Ground-state phase diagram of the Blume–Capel model on the checkerboard lattice

The infinite checkerboard lattice consists of the integer points (x, y) with x + y odd, with metric R² = x² + y². Only symmetries that also keep the grid of points with x and y both even count. Each site has a spin S = 0 or ±1, and H = Σ J SᵢSⱼ + Σ D Sᵢ², counting each pair once, with couplings labelled by symmetry class.

class | R² | example | pairs per site
1 | 2 | (1,0) to (0,1) | 2
2 | 4 | (−1,0) to (1,0) | 1

Bound the ground-state energy per site, E₀, for all real J₁, J₂ and D.

With spatial averages Q = ⟨S²⟩ and C = ⟨SᵢSⱼ⟩, the energy per site is E = DQ + 2J₁C₁ + J₂C₂. An inequality that holds in every state of a small cluster can be averaged over all the cluster's symmetry images. That makes it a linear constraint on these moments in any configuration, periodic or not. Below, a, b, c, … are the values on a cluster's sites, in order, and brackets give the classes of their pairs.

On the pair a (−1,0), b (1,0) [in class 2], the integer N = a−b has ⟨N⟩ = 0 and ⟨N²⟩ = 2Q − 2C₂, so N(N−1) ≥ 0 gives L₁ = Q − C₂ ≥ 0.
On the square a (0,−1), b (−1,0), c (1,0), d (0,1) [ab, ac, bd, cd in class 1; ad, bc in 2], N = b+c−a−d has ⟨N⟩ = 0 and ⟨N²⟩ = 4Q − 8C₁ + 4C₂, so N(N−1) ≥ 0 gives L₂ = Q − 2C₁ + C₂ ≥ 0.
On the square a (0,−1), b (−1,0), c (1,0), d (0,1), add these lines, whose means follow the arrows:
  a² + b² + c² + d² → 4Q
  2(ab + ac + bd + cd) → 8C₁
  2(ad + bc) → 4C₂
Over 3⁴ states the least sum is 0, so L₃ = Q + 2C₁ + C₂ ≥ 0.

These, with the obvious 1 − Q ≥ 0, enclose a polytope with 4 vertices. As E is linear, its least value at a vertex bounds E₀ from below.

vertex | k with Lₖ = 0 | Q | C₁ | C₂ | E
I | 1, 2 | 1 | 1 | 1 | 2J₁ + J₂ + D
II | 1, 3 | 1 | −1 | 1 | J₂ + D − 2J₁
III | 1, 2, 3 | 0 | 0 | 0 | 0
IV | 2, 3 | 1 | 0 | −1 | D − J₂

Periodic structures realize these:
I: S = −1 everywhere.
II: S = −1 where x ≡ 0 mod 2; otherwise S = +1 (2-site cell).
III: S = 0 everywhere.
IV: S = −1 where x + y ≡ 1 mod 4; otherwise S = +1 (4-site √2×√2 cell).

As all 4 are realized, the bound is always exact. A realized vertex is a ground state wherever no adjacent vertex (in brackets) is lower:
I: J₁ ≤ 0 (II), 2J₁ + J₂ + D ≤ 0 (III), J₁ + J₂ ≤ 0 (IV).
II: J₁ ≥ 0 (I), 2J₁ ≥ J₂ + D (III), J₁ ≥ J₂ (IV).
III: 2J₁ + J₂ + D ≥ 0 (I), J₂ + D ≥ 2J₁ (II), D ≥ J₂ (IV).
IV: J₁ + J₂ ≥ 0 (I), J₂ ≥ J₁ (II), J₂ ≥ D (III).

The last table starts from the box in which each moment has its own range, and admits the Lₖ by cluster size. It counts the region's vertices and those that a structure realizes. The searches whose results were kept took 0.05 s.

inequalities | vertices | realized | relative volume
none | 8 | 2 | 6.00
up to 2 sites | 8 | 2 | 4.50
up to 4 sites | 4 | 4 | 1.00